A sum of squares for an Anderson impurity model on a triangle

The operator cᵢσ removes an electron of spin σ, with nᵢσ = c†ᵢσcᵢσ and nᵢ = nᵢ↑ + nᵢ↓. Summing over both spins, over all sites and over the bonds 1–2, 1–3, 2–3, H = −Σ t(c†ᵢσcⱼσ + h.c.) + Σ U nᵢ↑nᵢ↓ + Σ ε nᵢ. There are N particles. Enclose the lowest eigenvalue E₀ for
  t = −1; U = 8 on site 1 and 0 elsewhere; ε = −6 on site 1 and 0 elsewhere; N = 3

Bounds are rounded outwards (lower ones down, upper ones up). Unless stated otherwise, percentages come from the rounded numbers as printed.

The aim is to write the energy as a constant plus squares A†A, whose means cannot be negative. H is unchanged by complex conjugation, ↑ ↔ ↓ and the site permutation (2 3). Average the ground state over the group that these generate, and write ≃ between operators that then have equal means. Then H ≃ −12n₁↑ + 8c†₁↑c₂↑ + 4c†₂↑c₃↑ + 8n₁↑n₁↓. Take
  A₁ = 4c₁↑ + 10c₂↑ + 9c₃↑ + 6n₁↓c₁↑
    A₁†A₁ = 16n₁↑ + 100n₂↑ + 81n₃↑ + 84n₁↑n₁↓ + (40c†₁↑c₂↑ + 36c†₁↑c₃↑ + 90c†₂↑c₃↑ + 60n₁↓c†₁↑c₂↑ + 54n₁↓c†₁↑c₃↑ + h.c.) ≃ 16n₁↑ + 181n₂↑ + 152c†₁↑c₂↑ + 180c†₂↑c₃↑ + 84n₁↑n₁↓ + 228n₁↑c†₁↓c₂↓
  A₂ = 2n₁↓ − c†₁↑c₂↑ − 2c†₁↑c₃↑ + 2c†₁↓c₂↓ + 2c†₁↓c₃↓ (a G condition, as squares of one-body operators are called)
    A₂†A₂ = 4n₁↓ + n₂↑ + 4n₂↓ + 4n₃↑ + 4n₃↓ − n₁↑n₂↑ − 4n₁↑n₃↑ − 4n₁↓n₂↓ − 4n₁↓n₃↓ + (4c†₁↓c₂↓ + 4c†₁↓c₃↓ + 2c†₂↑c₃↑ + 4c†₂↓c₃↓ − 2n₁↑c†₂↑c₃↑ − 2n₁↓c†₁↑c₂↑ − 4n₁↓c†₁↑c₃↑ − 4n₁↓c†₂↓c₃↓ + 2c†₁↑c†₂↓c₂↑c₁↓ + 4c†₁↑c†₂↓c₃↑c₁↓ + 2c†₁↑c†₃↓c₂↑c₁↓ + 4c†₁↑c†₃↓c₃↑c₁↓ + h.c.) ≃ 4n₁↑ + 13n₂↑ + 16c†₁↑c₂↑ + 12c†₂↑c₃↑ − 13n₁↑n₂↑ − 12n₁↑c†₁↓c₂↓ − 12n₁↑c†₂↑c₃↑ + 12c†₁↑c†₂↓c₂↑c₁↓ + 12c†₁↑c†₂↓c₃↑c₁↓
  A₃ = 9c†₁↑c†₁↓ − c†₁↑c†₂↓ − c†₁↑c†₃↓ + c†₁↓c†₂↑ + c†₁↓c†₃↑ (a Q condition, as squares of pairs c†c† are called)
    A₃†A₃ = 85 − 83n₁↑ − 83n₁↓ − n₂↑ − n₂↓ − n₃↑ − n₃↓ + 81n₁↑n₁↓ + n₁↑n₂↓ + n₁↑n₃↓ + n₁↓n₂↑ + n₁↓n₃↑ + (9c†₁↑c₂↑ + 9c†₁↑c₃↑ + 9c†₁↓c₂↓ + 9c†₁↓c₃↓ − c†₂↑c₃↑ − c†₂↓c₃↓ − 9n₁↑c†₁↓c₂↓ − 9n₁↑c†₁↓c₃↓ + n₁↑c†₂↓c₃↓ − 9n₁↓c†₁↑c₂↑ − 9n₁↓c†₁↑c₃↑ + n₁↓c†₂↑c₃↑ − c†₁↑c†₂↓c₂↑c₁↓ − c†₁↑c†₂↓c₃↑c₁↓ − c†₁↑c†₃↓c₂↑c₁↓ − c†₁↑c†₃↓c₃↑c₁↓ + h.c.) ≃ 85 − 166n₁↑ − 4n₂↑ + 72c†₁↑c₂↑ − 4c†₂↑c₃↑ + 81n₁↑n₁↓ + 4n₁↑n₂↓ − 72n₁↑c†₁↓c₂↓ + 4n₁↑c†₂↓c₃↓ − 4c†₁↑c†₂↓c₂↑c₁↓ − 4c†₁↑c†₂↓c₃↑c₁↓
  A₄ = c†₁↑c₂↓ + c†₁↑c₃↓ (a G condition)
    A₄†A₄ = n₂↓ + n₃↓ − n₁↑n₂↓ − n₁↑n₃↓ + (c†₂↓c₃↓ − n₁↑c†₂↓c₃↓ + h.c.) ≃ 2n₂↑ + 2c†₂↑c₃↑ − 2n₁↑n₂↓ − 2n₁↑c†₂↓c₃↓
  (Σn − 3) ≃ −3 + 2n₁↑ + 4n₂↑, whose mean is 0
Let W = A₁†A₁ + A₂†A₂ + 3A₃†A₃ + 6A₄†A₄ − 49(Σn − 3), and compare it with the energy term by term:
operator | coefficient in W | in 48H
c†₁↑c₂↑ | 152 + 16 + 3·72 = 384 | 384
c†₂↑c₃↑ | 180 + 12 + 3·(−4) + 6·2 = 192 | 192
n₁↑n₁↓ | 84 + 3·81 = 327 | 384
n₁↑ | 16 + 4 + 3·(−166) − 49·2 = −576 | −576
n₂↑ | 181 + 13 + 3·(−4) + 6·2 − 49·4 = −2 | 0
n₁↑c†₁↓c₂↓ | 228 − 12 + 3·(−72) = 0 | 0
n₁↑n₂↑ | −13 | 0
c†₁↑c†₂↓c₂↑c₁↓ | 12 + 3·(−4) = 0 | 0
n₁↑c†₂↑c₃↑ | −12 | 0
c†₁↑c†₂↓c₃↑c₁↓ | 12 + 3·(−4) = 0 | 0
n₁↑n₂↓ | 3·4 + 6·(−2) = 0 | 0
n₁↑c†₂↓c₃↓ | 3·4 + 6·(−2) = 0 | 0
1 | 3·85 − 49·(−3) = 402 | 0
So 48H ≃ W − 402 + 2n₂↑ + 57n₁↑n₁↓ + 13n₁↑n₂↑ + 12n₁↑c†₂↑c₃↑. As ⟨W⟩ ≥ 0 and products of n's have means in [0, 1] and the other terms in [−½, ½], E₀ ≥ (−402 − 6)/48 = −17/2 = −8.5.

For an upper bound, take the state (unnormalized; a ket lists its sites' occupations 0, ↑, ↓ or 2, and its own creation operators stand in the order of those sites, ↑ before ↓):
  4|↑20⟩ − 4|↑↑↓⟩ + 4|↑↓↑⟩ + 4|↑02⟩ − |02↑⟩ − |0↑2⟩ on sites 1, 2 and 3, with ⟨c†₁↑c₂↑⟩ = ⟨c†₁↑c₃↑⟩ = −4/33, ⟨c†₁↓c₂↓⟩ = ⟨c†₁↓c₃↓⟩ = ⟨n₁↑n₁↓⟩ = ⟨n₁↓⟩ = 0, ⟨c†₂↑c₃↑⟩ = −16/33, ⟨c†₂↓c₃↓⟩ = −1/2, ⟨n₁↑⟩ = 32/33
This gives 4·(−4/33) + 2·(−16/33) + 2·(−1/2) = −27/11 from the hopping, 0 from the interaction and −6·(32/33) = −64/11 from the site terms. So ⟨H⟩ = −91/11 ≤ −8.2727.

Hence −8.5 ≤ E₀ ≤ −8.2727, a gap of 9.3% of the energy that the trial state gains by hopping (2.455). Numerically (uncertified) E₀ ≈ −8.2749, so the lower bound has over 99% of the slack. Of the unrounded lower bound's slack in the ground state, in shares rounded to add up, the squares in turn hold 13%, 13%, 5%, 2%, and the leftover terms 67%.